BC₃²²⁺ as an irregular cluster: a lower bound from the local energy, built term by term

An electron moves around these fixed nuclei, with positions (x, y, z) in bohr:
  1: charge 5 at (0.03, 0.22, −0.11)
  2: charge 6 at (−0.01, 0.06, 0.19)
  3: charge 6 at (−0.27, −0.08, −0.07)
  4: charge 6 at (0.25, −0.11, −0.05)
E is the ground-state energy. In atomic units, without the constant repulsion between the nuclei, H = −∇²/2 + V, where V is the sum over the nuclei of −(charge)/(distance from the nucleus). Write Δ for ∇².
A variational calculation with many Gaussians gives E ≈ −69.23 (computed). The task is to prove a lower bound without a basis set.

Terms that are alike share a coefficient, and are written as sums:
  Σ is over all the nuclei
  Σ_A is over nucleus 1
  Σ_B is over nucleus 2
  Σ_C is over nucleus 3
  Σ_D is over nucleus 4
  Σ_K is over the pair (1, 2), 0.34 apart
  Σ_L is over the pair (1, 4), 0.40 apart
  Σ_M is over the pair (2, 3), 0.39 apart
  Σ_N is over the pair (2, 4), 0.39 apart
  Σ_O is over the pair (1, 3), 0.43 apart
  Σ_P is over the pair (3, 4), 0.52 apart
  Σ_U is over the triple (1, 2, 4)
Inside a sum, a, b and d are the electron's distances from the first, second and third nucleus. So |∇a| = 1 and Δa = 2/a, and c = ∇a·∇b is the cosine of the angle between the directions to the two nuclei. Also r² = x² + y² + z².

The local energy of φ = exp(−S) is
  W = Hφ/φ = V + ΔS/2 − |∇S|²/2.
For any state ψ, integration by parts gives ⟨ψ|H − W|ψ⟩ = ∫|∇ψ − ψ∇φ/φ|²/2 ≥ 0, so E ≥ inf W (Barta's inequality). Here S must be finite inside the region. It may have cusps, but no kink across a surface, which would add a delta function to W. W is concave in the coefficients of S, so optimizing them is a convex problem with one constraint for each configuration, and only a few constraints are active. Adding a multiple of f to S changes W at the rate Δf/2 − ∇S·∇f. It can raise the best bound by at most its coefficient times the sum of these rates, weighted by the active constraints' Lagrange multipliers. Limits are for ε → 0⁺. Where W diverges, the constraint is that its leading coefficient is not negative, and the rates are those of that coefficient. The rates use the printed coefficients. Multipliers and optimized values are only computed. The multipliers add up to 1, apart from those where W diverges, and negligible ones are left out. “Proved” means that W ≥ the bound was verified for all configurations by interval arithmetic on boxes, with 1/r as a coordinate far away, and with each pole bounded through its coefficient. Proved bounds are rounded down, and the gaps and their percentages come from the bounds and E as printed.

Start with S = α Σ_A(a) + β Σ_B(a) + γ Σ_C(a) + δ Σ_D(a), a product of orbitals on all the nuclei. W's poles at the nuclei must not be negative, so α ≥ 5, β ≥ 6, γ ≥ 6 and δ ≥ 6. But far away all the ∇a are parallel, so |∇S|² tends to at least 529, and the best bound is only −529/2. S needs each cusp only near its own nucleus.

Each new term comes from a scan of simple ones, with additive constants sized from the variational calculation. Every candidate in turn is added, with all the coefficients roughly optimized, and one is picked by how close its bound comes to the computed E, with a penalty for a long formula. The other candidates shown are sampled afterwards, favouring those that gain, but leaving out any that beat it or nearly tie. Pairs of the candidates shown are tried too, though some may be skipped. A pair is kept only if it looks clearly better than those tried that include the term picked and have no tiny coefficient. The search also tries dropping a term that it added earlier, or changing any additive constant in it. These tries are reported only when they are adopted.

Round 1. About 450 candidates are tried for a term ηf, including these:
  f = Σ_N(ln(a + b)), Δf = Σ_N(2/(a(a + b)) + 2/(b(a + b)) − 2(1 + c)/(a + b)²).
  f = ln(Σ(exp(−5a))), for which, with m for the sum, ∇m = Σ((−5 exp(−5a))∇a), Δm = Σ((25 − 10/a) exp(−5a)) and Δf = Δm/m − |∇m|²/m².
  f = ln(Σ(1/(0.5 + a)⁴)), for which, with m for the sum, ∇m = Σ((−4/(0.5 + a)⁵)∇a), Δm = Σ(20/(0.5 + a)⁶ − 8/(a(0.5 + a)⁵)) and Δf = Δm/m − |∇m|²/m².
  f = Σ_M(ln(0.1 + (a − b)²)), Δf = Σ_M(4(a − b)/(a(0.1 + (a − b)²)) − 4(a − b)/(b(0.1 + (a − b)²)) + 4(1 − c)/(0.1 + (a − b)²) + 8(a − b)²(c − 1)/(0.1 + (a − b)²)²).
  f = y²/(0.01 + r²)², Δf = 2/(0.01 + r²)² − 28y²/(0.01 + r²)³ + 24r²y²/(0.01 + r²)⁴.
  f = ln(Σ(1/(1 + a)⁴)), for which, with m for the sum, ∇m = Σ((−4/(1 + a)⁵)∇a), Δm = Σ(20/(1 + a)⁶ − 8/(a(1 + a)⁵)) and Δf = Δm/m − |∇m|²/m².
With all the coefficients optimized again:
  f | best η | bound
  Σ_N(ln(a + b)) | 0.43 | −224.3
  ln(Σ(exp(−5a))) | −1.5 | −72.2
  ln(Σ(1/(0.5 + a)⁴)) | −1.1 | −75.6
  Σ_M(ln(0.1 + (a − b)²)) | −1.1 | −146.2
  y²/(0.01 + r²)² | no gain (meaning under about 1% of what is left to gain)
  ln(Σ(1/(1 + a)⁴)) | −3.1 | −74.5
Keep ln(Σ(exp(−5a))), so that S = α Σ_A(a) + β Σ_B(a) + γ Σ_C(a) + δ Σ_D(a) + η ln(Σ(exp(−5a))).
With η = −1.53, δ = 0.5, γ = 0.4, β = 1.2 and α = 0.15, E ≥ −72.3 is proved, which leaves a gap of 3.1 to the computed E.
At the optimum, the active constraints are:
  (1) (0, 0, −0.07), 0.23 from nucleus 1: multiplier 0.5
  (2) (−0.044, 0.143, 0.249), 0.11 from nucleus 2: multiplier 0.41
  (3) (0.296, −0.13, −0.086), 0.062 from nucleus 4: multiplier 0.09

Round 2. About 430 candidates are tried for a term ζf, including these:
  f = ln(Σ_A(exp(−8a)) + 0.2 Σ_B(exp(−8a)) + Σ_C(exp(−8a)) + Σ_D(exp(−8a))).
  f = Σ_O(ln(0.1 + ab)), Δf = Σ_O(2a/(b(0.1 + ab)) + 2b/(a(0.1 + ab)) + 2c/(0.1 + ab) − a²/(0.1 + ab)² − b²/(0.1 + ab)² − 2abc/(0.1 + ab)²).
  f = ln(Σ_A(exp(−8a)) + 1.5 Σ_B(exp(−8a)) + Σ_C(exp(−8a)) + Σ_D(exp(−8a))).
  f = Σ_M((a − b)³), Δf = Σ_M(−6a²/b + 30a + 6b²/a − 30b − 12ac + 12bc).
  f = Σ_U(1/(a + b + d)).
  f = Σ_U(ln(a² + b² + d²)).
One more from the sample is left out, because its weighted sum of rates is unreliable.
With all the coefficients optimized again:
  f | rates at (1), (2), (3) | weighted sum | best ζ | bound
  ln(Σ_A(exp(−8a)) + 0.2 Σ_B(exp(−8a)) + Σ_C(exp(−8a)) + Σ_D(exp(−8a))) | 1.7, 22, −47 | 5.6 | 0.23 | −71.3
  Σ_O(ln(0.1 + ab)) | 7.7, −12, −17 | −2.6 | −0.082 | −72.1
  ln(Σ_A(exp(−8a)) + 1.5 Σ_B(exp(−8a)) + Σ_C(exp(−8a)) + Σ_D(exp(−8a))) | 5.56, 1.61, −41.5 | −0.29 | no gain
  Σ_M((a − b)³) | −0.092, 0.85, −0.23 | 0.28 | no gain
  Σ_U(1/(a + b + d)) | −8.2, 16, 14 | 3.7 | 0.042 | −72.1
  Σ_U(ln(a² + b² + d²)) | 27.5, −21.8, −26.5 | 2.4 | no gain
Keep ln(Σ_A(exp(−8a)) + 0.2 Σ_B(exp(−8a)) + Σ_C(exp(−8a)) + Σ_D(exp(−8a))), so that S = α Σ_A(a) + β Σ_B(a) + γ Σ_C(a) + δ Σ_D(a) + η ln(Σ(exp(−5a))) + ζ ln(Σ_A(exp(−8a)) + 0.2 Σ_B(exp(−8a)) + Σ_C(exp(−8a)) + Σ_D(exp(−8a))).
With ζ = 0.23, η = −2.04, δ = 0.4, γ = 0.27, β = 0.55 and α = 0.36, E ≥ −71.4 is proved, which leaves a gap of 2.2.
At the optimum, the active constraints are:
  (1) (−0.077, 0.223, 0.075), 0.21 from nuclei 1 and 2: multiplier 0.38
  (2) (−0.01, 0, 0), 0.20 from nucleus 2: multiplier 0.31
  (3) (0.306, −0.148, −0.065), 0.069 from nucleus 4: multiplier 0.16
  (4) (−0.04, 0.07, 0.29), 0.10 from nucleus 2: multiplier 0.09
  (5) (−0.13, −0.1, 0.1), 0.22 from nuclei 2 and 3: multiplier 0.06

Round 3. About 420 candidates are tried for a term κf, including these:
  f = Σ_P(ln(a² + b²)), Δf = Σ_P(12/(a² + b²) − 4a²/(a² + b²)² − 4b²/(a² + b²)² − 8abc/(a² + b²)²).
  f = Σ_K(ab/(0.05 + a + b)), Δf = Σ_K(2a/(b(0.05 + a + b)) + 2b/(a(0.05 + a + b)) + 2c/(0.05 + a + b) − 2a(2 + c)/(0.05 + a + b)² − 2b(2 + c)/(0.05 + a + b)² + 4ab(1 + c)/(0.05 + a + b)³).
  f = Σ_K(ab/(a + b)), Δf = Σ_K(2a/(b(a + b)) + 2b/(a(a + b)) + 2c/(a + b) − 2a(2 + c)/(a + b)² − 2b(2 + c)/(a + b)² + 4ab(1 + c)/(a + b)³).
  f = Σ_P((a − b)²), Δf = Σ_P(12 − 4a/b − 4b/a − 4c).
  f = ln(Σ_A(exp(−8a)) + Σ_B(exp(−8a)) + Σ_C(exp(−8a)) + 0.7 Σ_D(exp(−8a))).
  f = Σ_N((a − b)²), Δf = Σ_N(12 − 4a/b − 4b/a − 4c).
With all the coefficients optimized again:
  f | rates at (1), (2), (3), (4), (5) | weighted sum | best κ | bound
  Σ_P(ln(a² + b²)) | −13, 40, −21, −23, 9.5 | 2.6 | 0.018 | −71.26
  Σ_K(ab/(0.05 + a + b)) | −0.76, 0.34, −3.4, −0.69, −0.42 | −0.81 | −0.85 | −70.74
  Σ_K(ab/(a + b)) | −0.92, 0.22, −3.4, −0.80, −0.45 | −0.92 | −0.80 | −70.70
  Σ_P((a − b)²) | 0.780, 3.36, −11.4, 1.14, 0.853 | −0.33 | no gain
  ln(Σ_A(exp(−8a)) + Σ_B(exp(−8a)) + Σ_C(exp(−8a)) + 0.7 Σ_D(exp(−8a))) | 14, 0.83, −26, 6.0, 10 | 2.6 | 0.16 | −71.00
  Σ_N((a − b)²) | −1.5, 2.8, −8.8, −4.4, 0.85 | −1.5 | −0.054 | −71.23
Keep Σ_K(ab/(a + b)), so that S = α Σ_A(a) + β Σ_B(a) + γ Σ_C(a) + δ Σ_D(a) + η ln(Σ(exp(−5a))) + ζ ln(Σ_A(exp(−8a)) + 0.2 Σ_B(exp(−8a)) + Σ_C(exp(−8a)) + Σ_D(exp(−8a))) + κ Σ_K(ab/(a + b)).
With κ = −0.8, ζ = 0.24, η = −2.08, δ = 0.37, γ = 0.3, β = 0.82 and α = 0.33, E ≥ −70.77 is proved, which leaves a gap of 1.5.
At the optimum, the active constraints with the largest multipliers are:
  (1) (0, 0.03, −0.07), 0.20 from nucleus 1: multiplier 0.21
  (2) (−0.09, 0.25, 0.06), 0.21 from nucleus 1: multiplier 0.2
  (3) (−0.022, 0.063, 0.263), 0.074 from nucleus 2: multiplier 0.15
  (4) (0.01, 0.1, −0.18), 0.14 from nucleus 1: multiplier 0.14

Round 4. About 410 candidates are tried for a term νf, including these:
  f = Σ_M(ln(a² + b²)), Δf = Σ_M(12/(a² + b²) − 4a²/(a² + b²)² − 4b²/(a² + b²)² − 8abc/(a² + b²)²).
  f = x²y²/(0.05 + r²)², Δf = 2x²/(0.05 + r²)² + 2y²/(0.05 + r²)² − 44x²y²/(0.05 + r²)³ + 24r²x²y²/(0.05 + r²)⁴.
  f = Σ_P((a − b)²).
  f = Σ_N(a/(0.5 + b)), Δf = Σ_N(2/(a(0.5 + b)) − 2a/(b(0.5 + b)²) − 2c/(0.5 + b)² + 2a/(0.5 + b)³).
  f = √(0.1 + r²), Δf = 3/√(0.1 + r²) − r²/((0.1 + r²)√(0.1 + r²)).
With all the coefficients optimized again:
  f | best ν | bound
  Σ_M(ln(a² + b²)) | no gain
  x²y²/(0.05 + r²)² | no gain
  Σ_P((a − b)²) | 0.075 | −70.67
  Σ_N(a/(0.5 + b)) | −0.069 | −70.66
  √(0.1 + r²) | 1.2 | −70.50
Keep √(0.1 + r²), so that S = α Σ_A(a) + β Σ_B(a) + γ Σ_C(a) + δ Σ_D(a) + η ln(Σ(exp(−5a))) + ζ ln(Σ_A(exp(−8a)) + 0.2 Σ_B(exp(−8a)) + Σ_C(exp(−8a)) + Σ_D(exp(−8a))) + κ Σ_K(ab/(a + b)) + ν√(0.1 + r²).
With ν = 1, κ = −0.7, ζ = 0.2, η = −2.07, δ = 0.007, γ = −0.03, β = 0.53 and α = 0.1, E ≥ −70.56 is proved, which leaves a gap of 1.3.
At the optimum, the active constraints are:
  (1) (−0.137, 0.195, 0.075), 0.22 from nucleus 2: multiplier 0.49
  (2) (0.09, −0.105, 0.096), 0.21 from nucleus 2: multiplier 0.19
  (3) (0.303, −0.093, −0.11), 0.082 from nucleus 4: multiplier 0.16
  (4) (0.01, 0.03, −0.12), 0.19 from nucleus 1: multiplier 0.12
  (5) (0.2, 0.03, 0.11), 0.22 from nucleus 4: multiplier 0.04
  (6) (ε − 0.01, 0.06, 0.19), on nucleus 2: εW → β − 3.42η − 4.56ζ + κ − 6 (to three digits), multiplier 0.81

Round 5. About 400 candidates are tried for a term τf, including these:
  f = y/√(0.1 + r²), Δf = 3r²y/((0.1 + r²)²√(0.1 + r²)) − 5y/((0.1 + r²)√(0.1 + r²)).
  f = Σ_C(ln(0.01 + a²)), Δf = Σ_C(6/(0.01 + a²) − 4a²/(0.01 + a²)²).
  f = Σ_M((a − b)³).
  f = Σ_K(b/(0.2 + a)), Δf = Σ_K(2/(b(0.2 + a)) − 2b/(a(0.2 + a)²) − 2c/(0.2 + a)² + 2b/(0.2 + a)³).
Two more from the sample are left out, because their weighted sums of rates are unreliable.
With all the coefficients optimized again:
  f | rates at (1), (2), (3), (4), (5), (6) | weighted sum | best τ | bound
  y/√(0.1 + r²) | −13, 15, −0.11, 2.4, −1.9, 0 | −3.3 | −0.19 | −70.24
  Σ_C(ln(0.01 + a²)) | −3.8, −3.5, −21, 11, −16, 0 | −5.2 | −0.012 | −70.48
  Σ_M((a − b)³) | −0.72, −0.67, −0.21, 0.034, 0.54, 0.46 | −0.12 | no gain
  Σ_K(b/(0.2 + a)) | 0.84, 3.5, −7.0, −4.8, 2.5, 1.8 | 0.94 | 0.020 | −70.48
Keep y/√(0.1 + r²), so that S = α Σ_A(a) + β Σ_B(a) + γ Σ_C(a) + δ Σ_D(a) + η ln(Σ(exp(−5a))) + ζ ln(Σ_A(exp(−8a)) + 0.2 Σ_B(exp(−8a)) + Σ_C(exp(−8a)) + Σ_D(exp(−8a))) + κ Σ_K(ab/(a + b)) + ν√(0.1 + r²) + τy/√(0.1 + r²).
With τ = −0.19, ν = 4.6, κ = −0.1, ζ = 0.13, η = −2.113, δ = −0.83, γ = −0.92, β = −0.539 and α = −1.2, E ≥ −70.28 is proved, which leaves a gap of 1.1.
At the optimum, the active constraints are:
  (1) (−0.08, −0.16, 0.13), 0.24 from nucleus 2: multiplier 0.32
  (2) (−0.105, 0.165, 0.058), 0.19 from nucleus 2: multiplier 0.3
  (3) (0.27, −0.07, −0.14), 0.10 from nucleus 4: multiplier 0.26
  (4) (0.1, 0.15, 0.06), 0.19 from nucleus 2: multiplier 0.12
  (5) (ε − 0.01, 0.06, 0.19), on nucleus 2: εW → β − 3.42η − 4.56ζ + κ − 6 (to three digits), multiplier 0.95

Round 6. About 400 candidates are tried for a term ξf, including these:
  f = Σ_P(1/(a + b)), Δf = Σ_P(−2/(a(a + b)²) − 2/(b(a + b)²) + 4(1 + c)/(a + b)³).
  f = Σ_N(1/(0.01 + ab)), Δf = Σ_N(−2a/(b(0.01 + ab)²) − 2b/(a(0.01 + ab)²) − 2c/(0.01 + ab)² + 2a²/(0.01 + ab)³ + 2b²/(0.01 + ab)³ + 4abc/(0.01 + ab)³).
  f = Σ_N(1/(a + b)), Δf = Σ_N(−2/(a(a + b)²) − 2/(b(a + b)²) + 4(1 + c)/(a + b)³).
  f = 1/Σ(1/(0.1 + a)), for which, with m for the sum, ∇m = Σ((−1/(0.1 + a)²)∇a), Δm = Σ(2/(0.1 + a)³ − 2/(a(0.1 + a)²)) and Δf = 2|∇m|²/m³ − Δm/m².
  f = ln(Σ_A(exp(−8a)) + Σ_B(exp(−8a)) + Σ_C(exp(−8a)) + 10 Σ_D(exp(−8a))).
  f = ln(Σ_A(exp(−8a)) + Σ_B(exp(−8a)) + Σ_C(exp(−8a)) + 0.7 Σ_D(exp(−8a))).
  f = Σ_L((a − b)³), Δf = Σ_L(−6a²/b + 30a + 6b²/a − 30b − 12ac + 12bc).
With all the coefficients optimized again:
  f | rates at (1), (2), (3), (4), (5) | weighted sum | best ξ | bound
  Σ_P(1/(a + b)) | 3.9, 6.2, 10, 5.2, 0 | 6.3 | 0.038 | −70.05
  Σ_N(1/(0.01 + ab)) | 280, 290, 1100, 140, −3900 | −3200 | −0.000054 | −70.19
  Σ_N(1/(a + b)) | 15, 14, 26, −3.4, −6.5 | 9.2 | 0.013 | −70.14
  1/Σ(1/(0.1 + a)) | −0.60, −0.15, −0.11, 0.014, 0.38 | 0.097 | 1.0 | −70.19
  ln(Σ_A(exp(−8a)) + Σ_B(exp(−8a)) + Σ_C(exp(−8a)) + 10 Σ_D(exp(−8a))) | 20, 15, −23, 0.83, −5.2 | 0.080 | no gain
  ln(Σ_A(exp(−8a)) + Σ_B(exp(−8a)) + Σ_C(exp(−8a)) + 0.7 Σ_D(exp(−8a))) | 23, 8.5, −6.4, 2.7, −7.0 | 1.9 | 0.14 | −70.00
  Σ_L((a − b)³) | 0.14, 0.31, 1.1, −0.75, 0 | 0.33 | 0.053 | −70.23
Keep ln(Σ_A(exp(−8a)) + Σ_B(exp(−8a)) + Σ_C(exp(−8a)) + 0.7 Σ_D(exp(−8a))), so that S = α Σ_A(a) + β Σ_B(a) + γ Σ_C(a) + δ Σ_D(a) + η ln(Σ(exp(−5a))) + ζ ln(Σ_A(exp(−8a)) + 0.2 Σ_B(exp(−8a)) + Σ_C(exp(−8a)) + Σ_D(exp(−8a))) + κ Σ_K(ab/(a + b)) + ν√(0.1 + r²) + τy/√(0.1 + r²) + ξ ln(Σ_A(exp(−8a)) + Σ_B(exp(−8a)) + Σ_C(exp(−8a)) + 0.7 Σ_D(exp(−8a))).
With ξ = 0.14, τ = −0.16, ν = 4.7, κ = −0.1, ζ = 0.16, η = −2.516, δ = −1.06, γ = −1.12, β = −0.796 and α = −1.26, E ≥ −70.03 is proved, which leaves a gap of 0.80.

In all, S = −1.26 Σ_A(a) − 0.796 Σ_B(a) − 1.12 Σ_C(a) − 1.06 Σ_D(a) − 2.516 ln(Σ(exp(−5a))) + 0.16 ln(Σ_A(exp(−8a)) + 0.2 Σ_B(exp(−8a)) + Σ_C(exp(−8a)) + Σ_D(exp(−8a))) − 0.1 Σ_K(ab/(a + b)) + 4.7√(0.1 + r²) − 0.16y/√(0.1 + r²) + 0.14 ln(Σ_A(exp(−8a)) + Σ_B(exp(−8a)) + Σ_C(exp(−8a)) + 0.7 Σ_D(exp(−8a)))
gives E ≥ −70.03. The gap is 1.2% of the binding energy, −E.